An acceptor in a spherical valence band in an exchange field

The Luttinger parameters are γ₁ = 1 and γ₂ = γ₃ = 0.25. With spin-3/2 matrices J, in effective atomic units, H = 0.8125p² − 0.25(p·J)² − 0.05J_z − 1/r. Enclose E, the lowest level with F_z = L_z + J_z = 5/2 and odd parity, in the 3D continuum.

Bounds are rounded outwards (lower ones down, upper ones up). Gaps and percentages come from the printed numbers.

The bands' inverse masses are 0.5 and 1.5. At p = 0 the states J_z = 3/2, 1/2, −1/2, −3/2 have energies −0.075, −0.025, 0.025 and 0.075, so the lowest edge is E₀ = −0.075. The kinetic energy is ½p·Gp for a 12×12 matrix G, whose symmetric choice has eigenvalues 0 (×4), 1.25 (×6) and 2.25 (×2). The momenta commute, so ½iε_abc J_c can be added to G_ab for free, which makes them 0.5 (×10) and 3.5 (×2).

The kinetic energy is at least 0.25p², and the sector's lowest Coulomb level has n = 2, so E ≥ −1/(2·0.5·2²) − 0.075 ≥ −0.3250. From above, the trial function r e^(−λr) with nℓ, m, spin = 2p, 1, 3/2 has ⟨H⟩ = 0.55λ² − 0.5λ − 0.075, and λ = 0.45 gives E ≤ −0.1886.

To prove E ≥ ε, show that H − ε has no negative eigenvalue. For a share t of the kinetic energy, write H − ε = [t(p² + λ²)/2 − 1/r] + W. The bracket is diagonal in the Sturmians, which are Coulomb functions with the common exponent λ and ⟨1/r⟩ = 1. Its entries are tλn − 1, with n = radial nodes + ℓ + 1, so only the first few are negative. W is a sum of squares ‖Xψ‖². Projecting each Xψ on a few Sturmians can only lower it, and leaves a finite matrix (Bazley–Fox).

Take t = 0.49, λ = 0.82 and ε = −0.2398, so that W = ½p·(G − 0.49)p + diag(0.000062, 0.050062, 0.100062, 0.150062). Drop the last term, which is positive. Let c₁ to c₆ be ψ's coefficients on (nℓ, m, spin) = (2p, 1, 3/2), (3p, 1, 3/2), (4p, 1, 3/2), (4f, 3, −1/2), (4f, 2, 1/2), (4f, 1, 3/2). The bracket is nonnegative on all others, and on these it gives
  −0.1964c₁² + 0.2054c₂² + 0.6072c₃² + 0.6072c₄² + 0.6072c₅² + 0.6072c₆².
Projected on n ≤ 3, the term in p·(G − t)p adds
  0.4173(c₁ + 0.003275c₂ − 0.3142c₃ + 0.8509c₄ − 0.6948c₅ + 0.3805c₆)²
  + 0.004096(c₂ + (√10/5)c₃ − (10√3/61)c₄ + (10√2/61)c₅ − (2√15/61)c₆)²
  + 0.002050(c₃)²
  + 0.01119(c₄ − 0.3678c₅ + (10√5/111)c₆)²
  + 0.007997(c₅ − 0.1265c₆)²
  + 0.006576(c₆)².
The sum has the diagonal 0.221, 0.210, 0.652, 0.921, 0.818, 0.675. Eliminating c₆ down to c₁ gives the pivots 0.675, 0.800, 0.828, 0.632, 0.209, 0.015. With no negative pivots, E ≥ −0.2398.

Now every square is projected on n ≤ N + 1 and ℓ ≤ max ℓ + 1. The upper bound is Rayleigh–Ritz's on n ≤ N, with its own λ, and both are checked in interval arithmetic.
N | max ℓ | functions | λ | t | lower | upper | gap/binding | seconds, given λ
2 | 1 | 1 | 0.8 | 0.498 | −0.236 | −0.188 | 0.33 | 0.1
3 | 2 | 2 | 0.75 | 0.498 | −0.2242 | −0.188 | 0.25 | 0.2
4 | 3 | 6 | 0.75 | 0.498 | −0.22110 | −0.2188 | 0.016 | 0.1
6 | 5 | 18 | 0.75 | 0.498 | −0.22036 | −0.21998 | 0.0026 | 0.2
8 | 6 | 34 | 1.2 | 0.2 | −0.220221 | −0.220166 | 3.8e-4 | 0.2
11 | 7 | 74 | 1.2 | 0.2 | −0.2201891 | −0.2201782 | 7.5e-5 | 0.2
15 | 8 | 122 | 1.5 | 0.12 | −0.2201820 | −0.22018065 | 9.3e-6 | 0.3
21 | 9 | 242 | 1.5 | 0.12 | −0.22018104 | −0.220180859 | 1.2e-6 | 0.4
29 | 11 | 442 | 2 | 0.072 | −0.220180884 | −0.220180871 | 9.0e-8 | 1
The binding energy obeys 0.145180871 ≤ E₀ − E ≤ 0.145180884, and relative gaps use its lower end. The earlier lower bounds fall short of the best upper one by 72% (heaviest mass) and 14% (the worked projection).

Keeping only the lowest angular momenta, at N = 11 and the same λ, with t searched afresh:
max ℓ | its weight in ψ at N = 29 (uncertified) | lower | upper
1 | 0.8581 | −0.248 | −0.188
3 | 0.1416 | −0.220241 | −0.22007
5 | 2.5e-4 | −0.2201891 | −0.2201782

The best Ritz function's moments (uncertified), with the first trial's in brackets, are ⟨1/r⟩ ≈ 0.306 (0.225), ⟨r⟩ ≈ 4.17 (5.56), ⟨p²⟩ ≈ 0.460 (0.203), ⟨J_z⟩ ≈ 1.34 (1.50) and ⟨J_z²⟩ ≈ 2.03 (2.25).

Other levels, bounded the same way:
sector | level | lower | upper | level − E ≥ | ≤
F_z = 3/2, even | 1 | −0.71818 | −0.71812 | −0.49800 | −0.49793
F_z = 1/2, even | 1 | −0.67260 | −0.67253 | −0.45242 | −0.45234
F_z = 3/2, odd | 1 | −0.29168 | −0.29166 | −0.07150 | −0.07147

The sector's lowest level of H + gJ_z is concave in g, and its slope is the mean ⟨J_z⟩. So the chords between lower bounds at ±g and E ≤ −0.220180871 enclose that mean.
g | lower at g | lower at −g | mean ≥ | ≤
0.01 | −0.206879564 | −0.233662142 | 1.330 | 1.349
0.002 | −0.217505264 | −0.222863680 | 1.3378 | 1.3415
0.0002 | −0.219912995 | −0.220448844 | 1.33938 | 1.33987